One biased qubit and two modes with longitudinal and transverse coupling

With Pauli matrices X, Y, Z and untruncated oscillators a and b, in units of a's quantum,
H = 0.5X + a†a + 0.5b†b + 0.4Z(a + a†) + 0.4X(b + b†).
Bound the ground energy E from below, by sums of squares and by constraints on the ground state's moments.

Bounds are rounded outwards (lower ones down, upper ones up). Gaps and percentages come from the printed numbers, unless stated otherwise.

H is real and commutes with X(−1)^(a†a). A Ritz state with up to 10 quanta gives E ≤ −0.87403581, which is S ≈ 0.374 below the uncoupled level at −0.500. Dropping the squares A†A with A = 0.4Z + a and 0.5A†A with A = 0.8X + b leaves −0.48 + 0.5X, so E ≥ −0.9800, a gap of 0.28 S.

Any other squares A†A may be dropped too, if what remains acts on the qubit alone. Letting A combine a, a†, b, b† and qubit operators of the same symmetry gives −0.9069, closing 69% of that gap. Further terms in A, the best pair first, with the runners-up in brackets:
iYb and iYb†: −0.8795, 95% closed (in their place, the pair with iYa would reach about −0.8795 and that with Zb −0.8810).
Zb and Zb†: −0.8756, 99% closed (in their place, the pair with Xa would reach about −0.8771 and that with Za −0.8785).
Xa and Xa†: −0.87429, 99.8% closed (in their place, the pair with iYa would reach about −0.87552 and that with Za −0.87552).

Pruned and rounded, such a certificate is H = R + Σ Qᵢⱼvᵢ†vⱼ, with Q positive semidefinite and given by its lower triangle:
v = (iY, Z, a, Xa, Xa†, iYb, iYb†, Zb, Zb†),
Q = [0.605; 0.221, 0.182; 0.031, 0.131, 0.481; −0.135, −0.026, 0, 0.483; −0.134, −0.057, 0, 0, 0.036; −0.209, −0.051, 0.011, 0.016, 0.034, 0.171; 0.125, 0.064, 0.033, −0.017, −0.029, −0.041, 0.03; 0.26, 0.024, −0.013, −0.018, −0.065, −0.029, 0.041, 0.269; 0.127, 0.06, 0.017, −0.032, −0.029, −0.041, 0.029, 0.041, 0.03].
Expanding reproduces H's terms with oscillators, for example:
Za: 0.135 + 0.134 + 0.131 = 0.4
Xb: 0.26 + 0.127 − 0.051 + 0.064 = 0.4
a†a: 0.481 + 0.483 + 0.036 = 1
b†b: 0.171 + 0.03 + 0.269 + 0.03 = 0.5
b: −0.209 + 0.125 + 0.024 + 0.06 = 0
iYa: −0.031 − 0.026 + 0.057 = 0
b²: −0.041 + 0.041 = 0
iYab: −0.033 − 0.032 + 0.065 = 0
iYb†a: −0.011 − 0.018 + 0.029 = 0
Zab: 0.017 + 0.017 − 0.034 = 0
What remains is R = −0.883, so E ≥ −0.883. This short version closes 92% of the first gap.

Allowing every A that is linear in the oscillators is the same as minimizing ⟨H⟩ over moments of degree 2 with all ⟨A†A⟩ ≥ 0, and gives −0.87429. An eigenstate also has ⟨[H, O]⟩ = 0, which that optimum violates. For example, with shares from unrounded bounds:
[H, Za] = −0.4 − iYa − Za − 0.8i(Yab + Yb†a) has the mean 0.0017. Imposed alone, it closes under 1% of what is left.
[H, Xb] = −0.4 − 0.5Xb + 0.8i(Yab + Ya†b) has the mean 6.7e-4. Imposed alone, it closes under 1% of what is left.
[H, iYa] = 0.4X − iYa − Za + 0.8(Xa² + Xa†a − Zab − Zb†a) has the mean 4.5e-4. Imposed alone, it closes under 1% of what is left.
A ground state has ⟨O†[H, O]⟩ ≥ 0 as well, since O cannot lower its energy. The cases that limit the fourth moments are
O = a²: ⟨0.8Za†²a + 2a†²a²⟩ ≤ 0.
O = ab: ⟨0.4(Xa†b†a + Za†b†b) + 1.5a†b†ab⟩ ≤ 0.
O = b²: ⟨0.8Xb†²b + b†²b²⟩ ≤ 0.

In the table O runs over the products whose commutator fits the degree, and ⟨Oᵢ†[H, Oⱼ]⟩ is a positive matrix.
constraints | moments | lower bound | gap/S | time
degree 2: squares | 17 | −0.87429 | 6.8e-4 | 10 ms
and [H, O] | 17 | −0.87426 | 6.0e-4 | 10 ms
and O†[H, O] | 17 | −0.87426 | 6.0e-4 | 20 ms
degree 4: squares alone | 75 | −0.87429 | 6.8e-4 | 40 ms
and O†[H, O] for O = a², ab, b² | 75 | −0.8740452 | 2.5e-5 | 30 ms
and [H, O] | 75 | −0.8740419 | 1.6e-5 | 40 ms
and O†[H, O] | 75 | −0.87403582* | 2.7e-8 | 50 ms
*Proved, but the solver was too inaccurate to tell whether these constraints give more.
Squares of degree 4 alone gain nothing, as their quartic terms cannot cancel. The solver's residuals are bounded with the ground state's ‖aᵏψ‖ ≤ 0.4ᵏ and ‖bᵏψ‖ ≤ 0.8ᵏ, which follow from taking those powers for O. Maximizing ⟨H⟩ under the last row's constraints gives E ≤ −0.8740356 with no trial state.

With ⟨H⟩ held below the Ritz bound, the sixth row encloses these moments of the equal mixture of ground states:
moment | first row's optimum (uncertified) | proved
⟨X⟩ | −0.960 | [−0.9616, −0.9614]
⟨Za⟩ | −0.142 | [−0.1413, −0.1412]
⟨Xb⟩ | −0.749 | [−0.7491, −0.7490]
⟨a²⟩ | 0.057 | [0.0565, 0.0566]
⟨a†a⟩ | 0.023 | [0.0224, 0.0225]
⟨b†b⟩ | 0.593 | [0.5929, 0.5931]